An exciton in a spherical nanocrystal with an ionized acceptor

An electron (1) and a hole (2) have the mass ratio m₂/m₁ = 3. In excitonic units, without image forces, H = −0.375∇₁² − 0.125∇₂² + 1/r₁ − 1/r₂ − 1/r₁₂, in the continuum ball r < 0.5, with ψ = 0 at its wall. Enclose E, the lowest L = 0 level.

Bounds are rounded outwards (lower ones, floors and orbital energies down, and upper ones and Ritz values up). Gaps and differences come from the printed numbers.

With T₁ and T₂ the kinetic terms, 0.2T₁ + 0.01T₂ − 1/r₁₂ is hydrogen-like with 1/μ = 0.1525, so it's at least −μ/2 ≥ −3.28. The rest, with 0.8T₁ and 0.99T₂, has independent particles. Their orbitals, bounded by local energies and named as in hydrogen, put floors under the first levels. The last column is an estimate from above, from the largest basis below.
level | orbitals | their energies | floor | Ritz value
1 | 1s 1s | 16.55, −0.56 | 12.71 | 15.16
2 | 1s 2s | 16.55, 13.11 | 26.38 | 29.32
3 | 2p 2p | 27.89, 6.20 | 30.81 | 36.40
4 | 2p 3p | 27.89, 24.77 | 49.38 | 53.13
5 | 2s 1s | 53.50, −0.56 | 49.66 | 55.44
Given a floor ρ under level 2, Temple's inequality is E ≥ ⟨H⟩ − variance/(ρ − ⟨H⟩) for ⟨H⟩ < ρ. Lehmann's method optimizes it, and can use any later floor that exceeds the previous level's Ritz value, as at levels 2, 3 and 4.

Let x₁, x₂ and x₁₂ be the distances in units of the radius. Trial functions are (1 − x₁)(1 − x₂) times a polynomial Q in them.
Q = 1 has, in the unit ball, ⟨−½∇₁²⟩ = 5, ⟨−½∇₂²⟩ = 5, ⟨1/x₁⟩ = 5/2, ⟨1/x₂⟩ = 5/2 and ⟨1/x₁₂⟩ = 25/14. In H these count 3, 1, 2, −2 and −2 times. So ⟨H⟩ ≈ 15.000 + 5.000 + 5.000 − 5.000 − 3.571, and E ≤ 16.43. With variance 107.0, Temple subtracts 107.0/9.951: E ≥ 5.6, which is weaker than level 1's floor.
Q = 4 + x₁ − 2x₂ − x₁₂ has ⟨−½∇₁²⟩ = 1452/289, ⟨−½∇₂²⟩ = 41349/7514, ⟨1/x₁⟩ = 9130/3757, ⟨1/x₂⟩ = 11137/3757 and ⟨1/x₁₂⟩ = 45215/22542. So ⟨H⟩ ≈ 15.073 + 5.503 + 4.860 − 5.929 − 4.012, and E ≤ 15.50. With variance 61.901, Temple subtracts 61.901/10.885: E ≥ 9.80, which is weaker than level 1's floor.
Q = 25 + 29x₁ − 27x₂ − 10x₁₂ − 16x₁² − 8x₁x₂ + 9x₂² − 4x₁x₁₂ + 6x₂x₁₂ + 3x₁₂² has ⟨−½∇₁²⟩ ≈ 4.98070, ⟨−½∇₂²⟩ ≈ 5.88106, ⟨1/x₁⟩ ≈ 2.35033, ⟨1/x₂⟩ ≈ 3.16516 and ⟨1/x₁₂⟩ ≈ 2.01064. So ⟨H⟩ ≈ 14.942 + 5.881 + 4.701 − 6.330 − 4.021, and E ≤ 15.18. With variance 3.418, Temple subtracts 3.418/11.21: E ≥ 14.86.

All Q up to a given degree, with gaps relative to ⟨1/r₁₂⟩ ≈ 4.06:
degree | functions | level whose floor is used | Lehmann lower | Ritz upper | relative gap | seconds, given the integrals
0 | 1 | 2 | 5 | 16.5 | 2.8 | 0.006
1 | 4 | 2 | 11.2 | 15.47 | 1.1 | 0.01
2 | 10 | 4 | 15.073 | 15.170 | 0.024 | 0.01
3 | 20 | 4 | 15.1493 | 15.15579 | 0.0016 | 0.02
4 | 35 | 4 | 15.15478 | 15.155108 | 8.1e-5 | 0.02
5 | 56 | 4 | 15.155044 | 15.1550832 | 9.7e-6 | 0.02
7 | 120 | 4 | 15.1550777 | 15.15508078 | 7.6e-7 | 0.03
9 | 220 | 4 | 15.15508021 | 15.15508068 | 1.2e-7 | 0.07
The first of these printed bounds to beat the floor 12.71 is at degree 2.

At degree 5, keeping only some powers of x₁₂, with the best Ritz value standing for E:
powers | functions | Lehmann | Ritz | E − Lehmann | Ritz − E
0 only | 21 | 14.85 | 15.27 | 0.31 | 0.11
0, 2, 4 | 34 | 15.04 | 15.171 | 0.12 | 0.016
0, 1 | 36 | 15.137 | 15.1589 | 0.018 | 0.0038

The best function's kinetic energies are 14.94 and 5.959, and the central charge contributes 4.703 and −6.395 (uncertified). As the radius varies:
radius | lower | upper
0.3 | 47.9251 | 47.9252
0.4 | 25.3954 | 25.3955
0.5 | 15.1550 | 15.1551
0.6 | 9.6884 | 9.6885